⁶⁶Ge in the p3/2–f5/2–p1/2 shell model with a contact force

⁶⁶Ge is modelled as four protons and six neutrons outside an inert ⁵⁶Ni core, in the finite basis of the orbits 1p3/2, 0f5/2 and 1p1/2 at ε = 0, 0.8 and 1.1 MeV. They interact only through the contact force −C b³ δ(r₁ − r₂), for oscillator orbitals of length b, with C = 120 MeV for pairs of isospin 0 and 80 MeV for isospin 1. Bound the ground-state energy E, the lowest of 51,630 levels.

Bounds are rounded outwards (lower ones down, upper ones up). Gaps come from the printed numbers, and each set of other percentages is rounded to sum to 100%, counting any unlisted rest.

Diagonal elements of the interaction V, in MeV:
p3/2–p3/2, J = 0…3: −2.88, −2.59, −0.58, −2.59
p3/2–f5/2, J = 1…4: −2.96, −1.17, −0.61, −1.17 (T = 0) and 0, −0.19, 0, −0.63 (T = 1)
p3/2–p1/2, J = 1, 2: −4.32, −2.59 (T = 0) and 0, −1.15 (T = 1)
f5/2–f5/2, J = 0…5: −2.92, −2.38, −0.67, −1.33, −0.28, −2.08
f5/2–p1/2, J = 2, 3: −0.66, −1.64 (T = 0) and −0.66, 0 (T = 1)
p1/2–p1/2, J = 0, 1: −1.44, −2.16
Between J = 0 pairs in p3/2, f5/2, p1/2, V ≈ [−2.88, −1.34, −2.04; −1.34, −2.92, −0.95; −2.04, −0.95, −1.44].

Average over all determinants of protons (p3/2)⁴, neutrons (p3/2)⁴ (f5/2)². Pair counts times means of the unrounded V, isospin 0 then 1, are 10·(−2.593) + 18·(−0.960) for p3/2–p3/2, 4·(−1.232) + 12·(−0.274) for p3/2–f5/2 and 1·(−0.584) for f5/2–f5/2. With Σε = 1.6, this centroid gives E ≤ −50.41.

H is the sum over 45 pairs of V + (ε₁ + ε₂)/9, whose lowest eigenvalues, with their (J, T), are at least −6.761 (1, 0), −5.298 (0, 1), −3.874 (1, 0) and −2.739 (3, 0). So E ≥ 45·(−6.761) ≥ −304.25. By Yang's bound one pair state holds at most 10·16/(2·24) = 10/3 pairs, so filling the multiplets gives E ≥ 10·(−6.761) + 10·(−5.298) + 10·(−3.874) + 15·(−2.739) ≥ −200.42.

Minimizing ⟨H⟩ over two-body density matrices that obey necessary conditions gives a lower bound. Coupled to good angular momentum, the matrix has 63 entries, with ⟨T²⟩ ≥ 2. D, Q and G require ⟨O†O⟩ ≥ 0 for O = aa, a†a† and a†a, and T1 and T2 require ⟨O†O + OO†⟩ ≥ 0 for a†a†a† and a†a†a, in blocks labelled by the rank and isospin of O. Where a row's optimum clearly violates a block not yet imposed, one is named. The last row gives up isospin averaging, to fix exactly Z = 4 valence protons.
conditions | blocks, largest size | E ≥ | gap | violated eigenvalue | time
D | 10, 5 | −258.89 | 1142% | G(1, 0): −5.1 | 30 ms
DQ | 20, 5 | −252.62 | 1105% | G(1, 0): −3.9 | 50 ms
DG | 22, 8 | −74.77 | 45% | Q(0, 1): −0.028 | 80 ms
DQG | 32, 8 | −74.76 | 45% | T2(1/2, 1/2): −0.20 | 0.1 s
+T1 | 45, 22 | −73.33 | 37% | T2(3/2, 1/2): −0.12 | 0.2 s
+T2 | 60, 66 | −70.55 | 20% | – | 1 s
+sharp Z | 64, 130 | −67.87 | 4.1% | – | 14 s
From above, Hartree–Fock (0.1 s) gives −64.14 and diagonalization (51,630 states, 3 s) gives −67.19. So −67.87 ≤ E ≤ −67.19 MeV, with the lower bound from the +sharp Z row, whose own certificate isn't printed. Gaps to that upper bound are shares of 16.78 MeV, the trial state's gain below the centroid.

In the trial state, the DQG certificate's squares make up its gap of 7.57 MeV (G 84%, D 15%, Q 1%). Of its 12 G blocks, these matter most. Listed, from unrounded values, are the lowest eigenvalue at the DQ optimum, the MeV lost if the block is dropped, its squares' value in the trial state, and the main transitions in its leading square.
block | eigenvalue | loss | value | transitions
(1, 0) | −3.95 | 11 | 0.19 | 59% f5/2→f5/2, 19% p3/2→p3/2, 15% p1/2→p1/2
(1, 1) | −1.40 | 7.6 | 3.13 | 31% p3/2→p3/2, 25% p1/2→p3/2, 23% p3/2→p1/2
(2, 0) | −2.63 | 3.0 | 0.49 | 48% f5/2→p1/2, 31% f5/2→p3/2, 12% p1/2→f5/2
(3, 0) | −2.58 | 2.4 | 0.11 | 82% f5/2→f5/2, 12% f5/2→p1/2
(2, 1) | −1.08 | 0.92 | 1.55 | 28% f5/2→f5/2, 22% p1/2→p3/2, 18% f5/2→p1/2
(4, 0) | −2.58 | 0.53 | 0.70 | 80% f5/2→p3/2, 18% p3/2→f5/2
(0, 1) | −0.54 | 0.090 | 0.18 | 64% f5/2→f5/2, 33% p3/2→p3/2

The orbits' occupations (uncertified), and the number of pairs in the fullest J = 0 isotriplet, with I the total spin:
optimum | p3/2 | f5/2 | p1/2 | pairs | ⟨I²⟩
DQ | 4.00 | 4.00 | 2.00 | 31.00 | −384.0
DQG | 5.37 | 2.04 | 2.60 | 2.46 | 1.2
+T1 | 5.17 | 2.37 | 2.46 | 2.45 | 0.04
+T2 | 6.22 | 1.05 | 2.73 | 2.61 | 0.7
Hartree–Fock | 7.47 | 0.001 | 2.53 | 2.65 | 2.6
diagonalization | 6.77 | 0.48 | 2.75 | 3.00 | 0.0

With ⟨H⟩ ≤ −67.19 added, the last rung proves that the lowest state has, on average, 5.47 to 7.36 nucleons in p3/2, 0.16 to 1.87 in f5/2 and 2.01 to 3.39 in p1/2. So p3/2 holds at least 0.64 fewer than the 8 of simple filling.